Local energies for the three-state quantum Potts model on an open chain of four sites

The bonds ⟨ij⟩ are 1–2, 2–3, 3–4. Each site has one of three colours. A bond with equal colours has energy J, and each change of one site's colour has amplitude −h. Enclose the lowest eigenvalue E₀ for
  (a) J = −4; h = 3 on sites 1, 4 and 2 elsewhere
  (b) J = 4; h = 1

Bounds are rounded outwards (lower ones down, upper ones up). Percentages come from the rounded numbers as printed.

(a) No off-diagonal element is positive, so by Perron–Frobenius some ground state is nonnegative and has every symmetry. Up to the site permutation (1 4)(2 3), and renaming the colours, the amplitudes (with their weights) are ψ₁ on AAAA (3), ψ₂ on AAAB (12), ψ₃ on AABA (12), ψ₄ on AABB (6), ψ₅ on AABC (12), ψ₆ on ABAB (6), ψ₇ on ABAC (12), ψ₈ on ABBA (6), ψ₉ on ABBC (6), ψ₁₀ on ABCA (6). The weight w counts the configurations that share an amplitude. H is symmetric for the squared norm Σ wψ², and ⟨H⟩ = Σ wψ(Hψ)/Σ wψ². On the amplitudes, H acts as
  (Hψ)₁ = −12ψ₁ − 12ψ₂ − 8ψ₃
  (Hψ)₂ = −3ψ₁ − 11ψ₂ − 2ψ₄ − 2ψ₅ − 2ψ₆ − 2ψ₇ − 3ψ₈ − 3ψ₉
  (Hψ)₃ = −2ψ₁ − 6ψ₃ − 3ψ₄ − 3ψ₅ − 3ψ₆ − 3ψ₇ − 2ψ₈ − 2ψ₁₀
  (Hψ)₄ = −4ψ₂ − 6ψ₃ − 8ψ₄ − 10ψ₅
  (Hψ)₅ = −2ψ₂ − 3ψ₃ − 5ψ₄ − 4ψ₅ − 5ψ₇ − 2ψ₉ − 3ψ₁₀
  (Hψ)₆ = −4ψ₂ − 6ψ₃ − 10ψ₇
  (Hψ)₇ = −2ψ₂ − 3ψ₃ − 5ψ₅ − 5ψ₆ − 2ψ₉ − 3ψ₁₀
  (Hψ)₈ = −6ψ₂ − 4ψ₃ − 4ψ₈ − 6ψ₉ − 4ψ₁₀
  (Hψ)₉ = −6ψ₂ − 4ψ₅ − 4ψ₇ − 6ψ₈ − 4ψ₉
  (Hψ)₁₀ = −4ψ₃ − 6ψ₅ − 6ψ₇ − 4ψ₈
The row sums are −32, −28, −24, −28, −24, −20, −20, −24, −24, −20, so E₀ ≥ −32 (Gershgorin).

For any positive ψ, the lowest level is a weighted average of the entry-by-entry ratios Hψ/ψ, as the overlap of ψ with that nonnegative ground state shows. So the least ratio is a lower bound (Barta), while ⟨H⟩ is an upper bound. ψ = (5, 4, 3, 4, 3, 3, 3, 3, 3, 3) gives Hψ = (−132, −103, −79, −96, −79, −64, −62, −78, −78, −60), with ratios of about −26.4, −25.75, −26.33, −24, −26.33, −21.33, −20.67, −26, −26, −20. The least gives E₀ ≥ −132/5 = −26.4, and ⟨H⟩ = (−1980 − 4944 − 2844 − 2304 − 2844 − 1152 − 2232 − 1404 − 1404 − 1080)/(75 + 192 + 108 + 96 + 108 + 54 + 108 + 54 + 54 + 54) = −172/7 ≤ −24.5714.

ψ = (15, 11, 8, 10, 8, 6, 6, 8, 8, 6) gives Hψ = (−376, −274, −196, −252, −192, −152, −150, −202, −202, −148), with ratios of about −25.07, −24.91, −24.5, −25.2, −24, −25.33, −25, −25.25, −25.25, −24.67. The least gives E₀ ≥ −76/3 ≥ −25.3334, and ⟨H⟩ = (−16920 − 36168 − 18816 − 15120 − 18432 − 5472 − 10800 − 9696 − 9696 − 5328)/(675 + 1452 + 768 + 600 + 768 + 216 + 432 + 384 + 384 + 216) ≤ −24.8427.

Hence −25.3334 ≤ E₀ ≤ −24.8427, a gap of 3.8% of the trial energy's depth below the best unsymmetrized configuration (at −12). Numerically (uncertified) E₀ ≈ −24.8506, so the lower bound has 98% of the slack.

(b) Now
  (Hψ)₁ = 12ψ₁ − 4ψ₂ − 4ψ₃
  (Hψ)₂ = −ψ₁ + 7ψ₂ − ψ₄ − ψ₅ − ψ₆ − ψ₇ − ψ₈ − ψ₉
  (Hψ)₃ = −ψ₁ + 3ψ₃ − ψ₄ − ψ₅ − ψ₆ − ψ₇ − ψ₈ − ψ₁₀
  (Hψ)₄ = −2ψ₂ − 2ψ₃ + 8ψ₄ − 4ψ₅
  (Hψ)₅ = −ψ₂ − ψ₃ − 2ψ₄ + 4ψ₅ − 2ψ₇ − ψ₉ − ψ₁₀
  (Hψ)₆ = −2ψ₂ − 2ψ₃ − 4ψ₇
  (Hψ)₇ = −ψ₂ − ψ₃ − 2ψ₅ − 2ψ₆ − ψ₉ − ψ₁₀
  (Hψ)₈ = −2ψ₂ − 2ψ₃ + 4ψ₈ − 2ψ₉ − 2ψ₁₀
  (Hψ)₉ = −2ψ₂ − 2ψ₅ − 2ψ₇ − 2ψ₈ + 4ψ₉
  (Hψ)₁₀ = −2ψ₃ − 2ψ₅ − 2ψ₇ − 2ψ₈
The row sums are 4, 0, −4, 0, −4, −8, −8, −4, −4, −8, so E₀ ≥ −8.

ψ = (2, 2, 3, 2, 3, 5, 5, 3, 3, 5) gives Hψ = (4, −9, −16, −6, −15, −30, −29, −14, −14, −28), with ratios of about 2, −4.5, −5.33, −3, −5, −6, −5.8, −4.67, −4.67, −5.6. The least gives E₀ ≥ −6, and ⟨H⟩ = (24 − 216 − 576 − 72 − 540 − 900 − 1740 − 252 − 252 − 840)/(12 + 48 + 108 + 24 + 108 + 150 + 300 + 54 + 54 + 150) = −149/28 ≤ −5.3214.

ψ = (4, 6, 10, 6, 10, 19, 18, 9, 9, 17) gives Hψ = (−16, −33, −53, −24, −50, −104, −100, −48, −50, −94), with ratios of about −4, −5.5, −5.3, −4, −5, −5.47, −5.56, −5.33, −5.56, −5.53. The least gives E₀ ≥ −50/9 ≥ −5.5556, and ⟨H⟩ = (−192 − 2376 − 6360 − 864 − 6000 − 11856 − 21600 − 2592 − 2700 − 9588)/(48 + 432 + 1200 + 216 + 1200 + 2166 + 3888 + 486 + 486 + 1734) = −1336/247 ≤ −5.4089.

Hence −5.5556 ≤ E₀ ≤ −5.4089, a gap of 2.7% of the trial energy's depth below the best unsymmetrized configuration (at 0). Numerically E₀ ≈ −5.4171, so the lower bound has 94% of the slack.